Single positivity conditions for spinless fermions on a triangular prism

The c are fermion operators, and n = c†c. There are N particles. Enclose the lowest eigenvalue E₀ of
  (a) H = 6n₁n₂ + 6n₁n₃ + 6n₁n₄ + 6n₂n₃ + 6n₂n₅ + 6n₃n₆ + 6n₄n₅ + 6n₄n₆ + 6n₅n₆ − (c†₁c₂ + c†₁c₃ + c†₁c₄ + c†₂c₃ + c†₂c₅ + c†₃c₆ + c†₄c₅ + c†₄c₆ + c†₅c₆ + h.c.); N = 4
  (b) H = 2n₁n₂ + 2n₁n₃ + 2n₁n₄ + 2n₂n₃ + 2n₂n₅ + 2n₃n₆ + 2n₄n₅ + 2n₄n₆ + 2n₅n₆ − (c†₁c₂ + c†₁c₃ + c†₁c₄ + c†₂c₃ + c†₂c₅ + c†₃c₆ + c†₄c₅ + c†₄c₆ + c†₅c₆ + h.c.); N = 4

Bounds are rounded outwards (lower ones down, upper ones up). Percentages come from the rounded numbers as printed.

(a) H is unchanged by complex conjugation and the site permutations (1 5 3 4 2 6) and (1 2)(4 5). Average the ground state over the group that these generate, and write ≃ between operators that then have equal means. Then H ≃ −12c†₁c₂ − 6c†₁c₄ + 36n₁n₂ + 18n₁n₄. The aim is to write this as a constant plus positive multiples of operators P with ⟨P⟩ ≥ 0. Below, |A|² is A†A. The standard conditions D, Q and G are A†A for A made of cc, c†c† and c†c, while T1 and T2 are A†A + AA† for ccc and c†cc.

With inequalities on single sites and bonds, the operators are
  P₁ = Σn − 4 ≃ −4 + 6n₁ (mean 0)
  P₂ = (1 − n₁)(1 − n₂) = 1 − n₁ − n₂ + n₁n₂ ≃ 1 − 2n₁ + n₁n₂ (Q)
  P₃ = |n₁(1 − n₂) − c†₁c₂|² = n₁ + n₂ − 2n₁n₂ − (c†₁c₂ + h.c.) ≃ 2n₁ − 2c†₁c₂ − 2n₁n₂
  P₄ = (1 − n₁)(1 − n₄) = 1 − n₁ − n₄ + n₁n₄ ≃ 1 − 2n₁ + n₁n₄ (Q)
  P₅ = |n₁(1 − n₄) − c†₁c₄|² = n₁ + n₄ − 2n₁n₄ − (c†₁c₄ + h.c.) ≃ 2n₁ − 2c†₁c₄ − 2n₁n₄
Then H ≃ 21P₁ + 48P₂ + 6P₃ + 24P₄ + 3P₅ + 12, so E₀ ≥ 12.

Allowing triangles too, the new operators are
  P₆ = |c†₁ + c†₂ + c†₃|² = 3 − n₁ − n₂ − n₃ − (c†₁c₂ + c†₁c₃ + c†₂c₃ + h.c.) ≃ 3 − 3n₁ − 6c†₁c₂
  P₇ = n₁n₂n₃ + (1 − n₁)(1 − n₂)(1 − n₃) = 1 − n₁ − n₂ − n₃ + n₁n₂ + n₁n₃ + n₂n₃ ≃ 1 − 3n₁ + 3n₁n₂ (T1)
Then H ≃ 14P₁ + 24P₄ + 3P₅ + 2P₆ + 12P₇ + 14, so E₀ ≥ 14.

For an upper bound, take the state (unnormalized; a ket lists its sites' occupations, and its own creation operators stand in the order of those sites):
  |111100⟩ + |111010⟩ + |111001⟩ − 3|110101⟩ − 3|110011⟩ + 3|101110⟩ − 3|101011⟩ + |100111⟩ + 3|011110⟩ + 3|011101⟩ + |010111⟩ + |001111⟩ on sites 1, 2, 3, 4, 5 and 6, with ⟨c†₁c₂⟩ = ⟨c†₁c₃⟩ = ⟨c†₂c₃⟩ = ⟨c†₄c₅⟩ = ⟨c†₄c₆⟩ = ⟨c†₅c₆⟩ = 1/6, ⟨c†₁c₄⟩ = ⟨c†₂c₅⟩ = ⟨c†₃c₆⟩ = 1/5, ⟨n₁n₂⟩ = ⟨n₁n₃⟩ = ⟨n₂n₃⟩ = ⟨n₄n₅⟩ = ⟨n₄n₆⟩ = ⟨n₅n₆⟩ = 7/20, ⟨n₁n₄⟩ = ⟨n₂n₅⟩ = ⟨n₃n₆⟩ = 1/3
This gives −12·(1/6) − 6·(1/5) = −16/5 from the hopping and 36·(7/20) + 18·(1/3) = 93/5 from the interaction. So ⟨H⟩ = 77/5 = 15.4.

Hence 14 ≤ E₀ ≤ 15.4, a gap of 44% of the energy that the trial state gains by hopping (3.2). Numerically (uncertified) E₀ ≈ 15.3944, so the lower bound has over 99% of the slack.

(b) Average as before. Then H ≃ −12c†₁c₂ − 6c†₁c₄ + 12n₁n₂ + 6n₁n₄.

With inequalities on single sites and bonds, the operators are
  P₁ = Σn − 4 ≃ −4 + 6n₁ (mean 0)
  P₂ = (1 − n₁)(1 − n₂) = 1 − n₁ − n₂ + n₁n₂ ≃ 1 − 2n₁ + n₁n₂ (Q)
  P₃ = |n₁(1 − n₂) − c†₁c₂|² = n₁ + n₂ − 2n₁n₂ − (c†₁c₂ + h.c.) ≃ 2n₁ − 2c†₁c₂ − 2n₁n₂
  P₄ = (1 − n₁)(1 − n₄) = 1 − n₁ − n₄ + n₁n₄ ≃ 1 − 2n₁ + n₁n₄ (Q)
  P₅ = |n₁(1 − n₄) − c†₁c₄|² = n₁ + n₄ − 2n₁n₄ − (c†₁c₄ + h.c.) ≃ 2n₁ − 2c†₁c₄ − 2n₁n₄
Then H ≃ 9P₁ + 24P₂ + 6P₃ + 12P₄ + 3P₅, so E₀ ≥ 0.

Allowing triangles too, the new operators are
  P₆ = |c†₁ + c†₂ + c†₃|² = 3 − n₁ − n₂ − n₃ − (c†₁c₂ + c†₁c₃ + c†₂c₃ + h.c.) ≃ 3 − 3n₁ − 6c†₁c₂
  P₇ = n₁n₂n₃ + (1 − n₁)(1 − n₂)(1 − n₃) = 1 − n₁ − n₂ − n₃ + n₁n₂ + n₁n₃ + n₂n₃ ≃ 1 − 3n₁ + 3n₁n₂ (T1)
Then H ≃ 6P₁ + 12P₄ + 3P₅ + 2P₆ + 4P₇ + 2, so E₀ ≥ 2.

For an upper bound, take the state:
  2|111100⟩ + 2|111010⟩ + 2|111001⟩ − 3|110101⟩ − 3|110011⟩ + 3|101110⟩ − 3|101011⟩ + 2|100111⟩ + 3|011110⟩ + 3|011101⟩ + 2|010111⟩ + 2|001111⟩ on sites 1, 2, 3, 4, 5 and 6, with ⟨c†₁c₂⟩ = ⟨c†₁c₃⟩ = ⟨c†₂c₃⟩ = ⟨c†₄c₅⟩ = ⟨c†₄c₆⟩ = ⟨c†₅c₆⟩ = 1/6, ⟨c†₁c₄⟩ = ⟨c†₂c₅⟩ = ⟨c†₃c₆⟩ = 4/13, ⟨n₁n₂⟩ = ⟨n₁n₃⟩ = ⟨n₂n₃⟩ = ⟨n₄n₅⟩ = ⟨n₄n₆⟩ = ⟨n₅n₆⟩ = 5/13, ⟨n₁n₄⟩ = ⟨n₂n₅⟩ = ⟨n₃n₆⟩ = 1/3
This gives −12·(1/6) − 6·(4/13) = −50/13 from the hopping and 12·(5/13) + 6·(1/3) = 86/13 from the interaction. So ⟨H⟩ = 36/13 ≤ 2.7693.

Hence 2 ≤ E₀ ≤ 2.7693, a gap of 20% of the energy that the trial state gains by hopping (3.846). Numerically E₀ ≈ 2.7639, so the lower bound has over 99% of the slack.